22 strictly correlated dipoles in a dome-shaped dot with a dome-shaped core

In the continuous plane, 22 dipoles have a density ρ that is the sum of a part ∝ (1 − r²/4)^(3/2) for r < 2, holding 4, and a part ∝ (1 − r²/36)³ for r < 6, holding 18. Pairs at distance d repel with w = 1/d³. V is the least mean repulsion of any plan, a joint distribution of the 22 positions with density ρ.

Bounds on V are rounded outwards (lower ones down, upper ones up), and percentages come from the printed numbers unless stated otherwise.

A first bound uses only ∫r²ρ = 4·(8/7) + 18·7.2 = 4696/35. As Σ_{i<j} d² = 22Σ|r_i|² − |Σr_i|², the mean d² of the 231 pairs is at most (2/21)·(4696/35) ≈ 12.8, and since w is falling and convex in d², V is at least 231 times w at that d²: V ≥ 5.0.

Upper bounds. The mean number N(r) within r is 1, 2, … at r = 0.478, 0.686, 0.855, 1.00, 1.14, 1.28, 1.42, 1.56, 1.71, 1.87, 2.04, 2.22, 2.39, 2.57, 2.75, 2.94, 3.14, 3.36, 3.61, 3.90, 4.30. Cut ρ into 2200 thin annuli of equal weight, deal them into 100 equally likely configurations, optimize each one's angles and rotate it at random. Placing dipoles at N(r) = t, 1 + t, 2 + t, … for 0 < t < 1 gives V ≤ 34.085, the zigzag t, 2 − t, 2 + t, 4 − t, 4 + t, … gives 33.588, and annealing the deal gives 33.267 (15 s).

Lower bounds. Suppose w ≥ g = u(r) + u(r′) + Σ_{l≤L} K_l(r, r′) cos lθ at all radii and mutual angles θ, where each kernel K_l is positive semidefinite. Summed over all pairs and self-pairs, its term is a sum of squared multipole moments, which average at least those of ρ (zero for l > 0). So V ≥ 21∫ρu + ½∬ρρK₀ − ½Σ∫ρK_l(r, r). A semidefinite program finds g in 22 radial splines, and interval arithmetic checks it everywhere, lowering it slightly where needed. Gaps to the best plan are relative to its repulsion:
L | unknowns | V ≥ | gap | time | g at r = r′ = 2
0 | 253 | 9.931 | 70% | 6 s | 0.0156
1 | 506 | 19.200 | 42% | 11 s | 0.0436 + 0.0526 cos θ
2 | 759 | 25.468 | 23% | 12 s | 0.0843 + 0.1281 cos θ + 0.0594 cos 2θ
3 | 1012 | 29.398 | 12% | 14 s | 0.1318 + 0.2110 cos θ + 0.1260 cos 2θ + 0.0525 cos 3θ
4 | 1265 | 31.448 | 5.5% | 20 s | 0.1778 + 0.2879 cos θ + 0.1898 cos 2θ + 0.1015 cos 3θ + 0.0374 cos 4θ
6 | 1771 | 32.834 | 1.3% | 33 s | 0.2524 + 0.4178 cos θ + 0.2980 cos 2θ + 0.1887 cos 3θ + 0.1033 cos 4θ + 0.0456 cos 5θ + 0.0140 cos 6θ
8 | 2277 | 32.975 | 0.88% | 43 s | 0.2712 + 0.4503 cos θ + 0.3262 cos 2θ + 0.2124 cos 3θ + 0.1232 cos 4θ + 0.0620 cos 5θ + 0.0254 cos 6θ + 0.0077 cos 7θ + 0.0010 cos 8θ
12 | 3289 | 32.993 | 0.82% | 83 s | 0.2704 + 0.4487 cos θ + 0.3248 cos 2θ + 0.2115 cos 3θ + 0.1225 cos 4θ + 0.0616 cos 5θ + 0.0251 cos 6θ + 0.0078 cos 7θ + 0.0017 cos 8θ + 0.0011 cos 9θ + 0.0012 cos 10θ + 0.0011 cos 11θ + 0.0004 cos 12θ

So 32.993 ≤ V ≤ 33.267. What follows is uncertified. In the best plan, multipole fluctuations account for 2% of the unrounded gap (l = 0), 5% (l = 1), 4% (l = 2), 4% (l = 3), 4% (l = 4) and 3% (l = 5). The rest is any other l, w − g on the plan's pairs, and discretization.

The bound's derivative approximates the Kantorovich potential v = δV/δρ; a trap −v would balance the repulsion. The last three columns are averages over the best plan, for a dipole at r and for the count within r:
r | N(r) | ρ | v − v(4.9) | outward force | distance to nearest neighbour | count's variance
0.21 | 0.20 | 1.4 | 11.3 | 2.2 | 0.88 | 0.2
0.37 | 0.61 | 1.4 | 10.9 | 3.5 | 0.87 | 0.2
0.84 | 2.91 | 1.2 | 8.68 | 6.2 | 0.91 | 0.3
1.2 | 5.40 | 0.97 | 6.50 | 6.0 | 0.96 | 0.7
1.5 | 7.59 | 0.75 | 4.86 | 4.9 | 1.0 | 0.3
1.8 | 9.59 | 0.55 | 3.57 | 3.7 | 1.1 | 1.1
2.2 | 11.90 | 0.41 | 2.35 | 2.4 | 1.3 | 0.6
2.7 | 14.72 | 0.32 | 1.39 | 1.5 | 1.5 | 0.4
3.1 | 16.80 | 0.25 | 0.891 | 1.0 | 1.7 | 0.4
3.6 | 18.98 | 0.17 | 0.482 | 0.64 | 1.9 | 0.9
4.5 | 21.34 | 0.053 | 0.0920 | 0.27 | 2.4 | 0.3
4.9 | 21.78 | 0.024 | 0 | 0.20 | 2.6 | 0.2

How closely the rounded series for g follow w at r = r′ = 2 (rounded and not yet lowered, they can slightly exceed it):
θ | w | L = 1 | L = 2 | L = 4 | L = 12
15° | 7.0263 | 0.0944 | 0.2595 | 0.7107 | 1.2057
30° | 0.9012 | 0.0892 | 0.2249 | 0.5033 | 0.6760
45° | 0.2788 | 0.0808 | 0.1749 | 0.2722 | 0.2789
60° | 0.1250 | 0.0699 | 0.1187 | 0.1067 | 0.1178
75° | 0.0693 | 0.0572 | 0.0660 | 0.0349 | 0.0692
90° | 0.0442 | 0.0436 | 0.0249 | 0.0254 | 0.0439
105° | 0.0313 | 0.0300 | −0.0003 | 0.0294 | 0.0311
120° | 0.0241 | 0.0173 | −0.0095 | 0.0218 | 0.0238
150° | 0.0173 | −0.0020 | 0.0031 | 0.0047 | 0.0172
180° | 0.0156 | −0.0090 | 0.0156 | 0.0156 | 0.0143

Each program's dual is a relaxed pair distribution. In any plan 22 + 2⟨Σ_{i<j} cos lθ⟩ is a mean square, but these distributions need to keep it nonnegative only for l ≤ L:
l | L = 1 | L = 2 | L = 4 | L = 12 | plan
1 | 0.2 | 0.6 | 0.1 | 0.6 | 0.3
2 | −431 | 1.3 | 0.4 | 0.4 | 0.8
3 | 82 | −409 | 4 | 0.8 | 2.5
4 | 458 | 105 | 2.7 | 7 | 6
5 | −76 | 53 | −328 | 2.7 | 4
6 | −384 | 402 | 130 | 5 | 7